Five pairs in 10 levels with a shell gap, with a separable coupling

A grain has 10 twofold levels at ε₁, …, ε₁₀ = 0, 1, 2, 3, 4, 6, 7, 8, 9, 10. With b_i† creating a pair in level i and n_i = b_i†b_i = 0 or 1, H = Σ 2ε_i n_i − Σ G_ij b_i†b_j, where G_ij = 2·ij/100. Bound the lowest energy E of 10 electrons that are all paired (252 states).

Bounds are rounded outwards (lower ones down, upper ones up). Gaps come from the printed numbers.

The best single filling of five levels gives E ≤ 20 − 1.1 = 18.9. Second-order perturbation theory lowers that by 1²/10.5 + 0.6²/3.78 + 0.9²/8.88 + 0.7²/5.52 + … (25 terms) ≈ 0.844, to 18.056, which the bounds below show to be over E. ⟨H⟩ is linear in the positive matrix P_ij = ⟨b_i†b_j⟩ of trace 5, and a single pair's energies are ≥ −0.05, 1.75, 3.43, 5.20, …, so E ≥ 5·(−0.05) = −0.25. Yang's cap of 5·6/10 = 3 on P's eigenvalues gives E ≥ 3·(−0.05) + 2·1.75 ≥ 3.35.

Projected BCS gives E ≤ 16.778 and diagonalization gives E ≤ 16.751, a gain of 2.149 on the single filling, and gaps are shares of that. Minimizing ⟨H⟩ under more and more conditions that every state obeys (⪰ 0 marks a Gram matrix) gives lower bounds:
(1) P ⪰ 0, ⟨n_i⟩ ≤ 1 and Σ⟨n_i⟩ = 5 (55 moments, 30 ms): E ≥ 10.167, gap 306%. This optimum has |P(1,2)| = 1.00, above √((1 − ⟨n₁⟩)(1 − ⟨n₂⟩)) = √((1 − 1.00)(1 − 1.00)), which (2) forbids.
(2) Holes, ⟨b_i b_j†⟩ ⪰ 0 (55 moments, 30 ms): E ≥ 15.604, gap 53%.
(3) Positive density matrices for all 45 sets of two levels (100 moments, 0.1 s): E ≥ 15.604, no gain to these digits.
(4) ⟨n_i n_j⟩ ⪰ 0 and Σ_j ⟨n_i n_j⟩ = 5⟨n_i⟩ (100 moments, 90 ms): E ≥ 16.671, gap 3.7%.
(5) The 20 matrices ⟨m b_i†b_j + (1 − m) b_j b_i†⟩ ⪰ 0, with m = n_k or 1 − n_k and i, j ≠ k (100 moments, 0.1 s): E ≥ 16.671, no gain to these digits.
(6) Both halves of (5) separately, with Σ_(k≠i,j) ⟨n_k b_i†b_j⟩ = 4 P_ij for i ≠ j (460 moments, 0.3 s): E ≥ 16.680, gap 3.3%.
At (5), dropping (2) gives 16.659, (3) gives 15.690 and (4) gives 16.090.

Some of the moments at some of these optima (uncertified), beside the trial states':
optimum | (1) | (2) | (4) | (6) | projected BCS | diagonalization
⟨n₁⟩ | 1.00 | 0.99 | 1.00 | 1.00 | 1.00 | 1.00
⟨n₂⟩ | 1.00 | 0.94 | 0.98 | 0.98 | 0.99 | 0.99
⟨n₃⟩ | 1.00 | 0.73 | 0.95 | 0.95 | 0.95 | 0.95
⟨n₄⟩ | 0.93 | 0.51 | 0.86 | 0.86 | 0.86 | 0.86
⟨n₅⟩ | 0.41 | 0.48 | 0.69 | 0.69 | 0.69 | 0.69
⟨n₆⟩ | 0.16 | 0.40 | 0.15 | 0.15 | 0.15 | 0.15
⟨n₇⟩ | 0.14 | 0.30 | 0.11 | 0.11 | 0.11 | 0.11
⟨n₈⟩ | 0.13 | 0.24 | 0.10 | 0.09 | 0.09 | 0.09
⟨n₉⟩ | 0.12 | 0.21 | 0.08 | 0.08 | 0.08 | 0.08
⟨n₁₀⟩ | 0.11 | 0.19 | 0.08 | 0.08 | 0.07 | 0.07
P(5,1) | 0.64 | 0.06 | 0.02 | 0.02 | 0.02 | 0.02
P(5,4) | 0.62 | 0.50 | 0.16 | 0.16 | 0.18 | 0.17
P(5,6) | 0.25 | 0.44 | 0.28 | 0.28 | 0.25 | 0.26
P(5,7) | 0.24 | 0.38 | 0.23 | 0.23 | 0.22 | 0.23
P(5,10) | 0.22 | 0.30 | 0.18 | 0.18 | 0.18 | 0.18
P's top eigenvalue | 5.00 | 2.78 | 1.54 | 1.54 | 1.51 | 1.51

So E is 16.680 to 16.751, with the lower bound from step (6), whose own certificate isn't printed. Other sectors are bounded by separate runs of step (6) and of the trial states. With levels 5 and 6 blocked by single electrons (energy 4 + 6) and four pairs in the rest, the total is 20.848 to 20.854. Breaking that pair changes the energy by 4.097 to 4.174, against 2 without interaction. With levels 4 and 6 blocked by single electrons (energy 3 + 6) and four pairs in the rest, the total is 21.284 to 21.294. Breaking that pair changes the energy by 4.533 to 4.614, against 3 without interaction.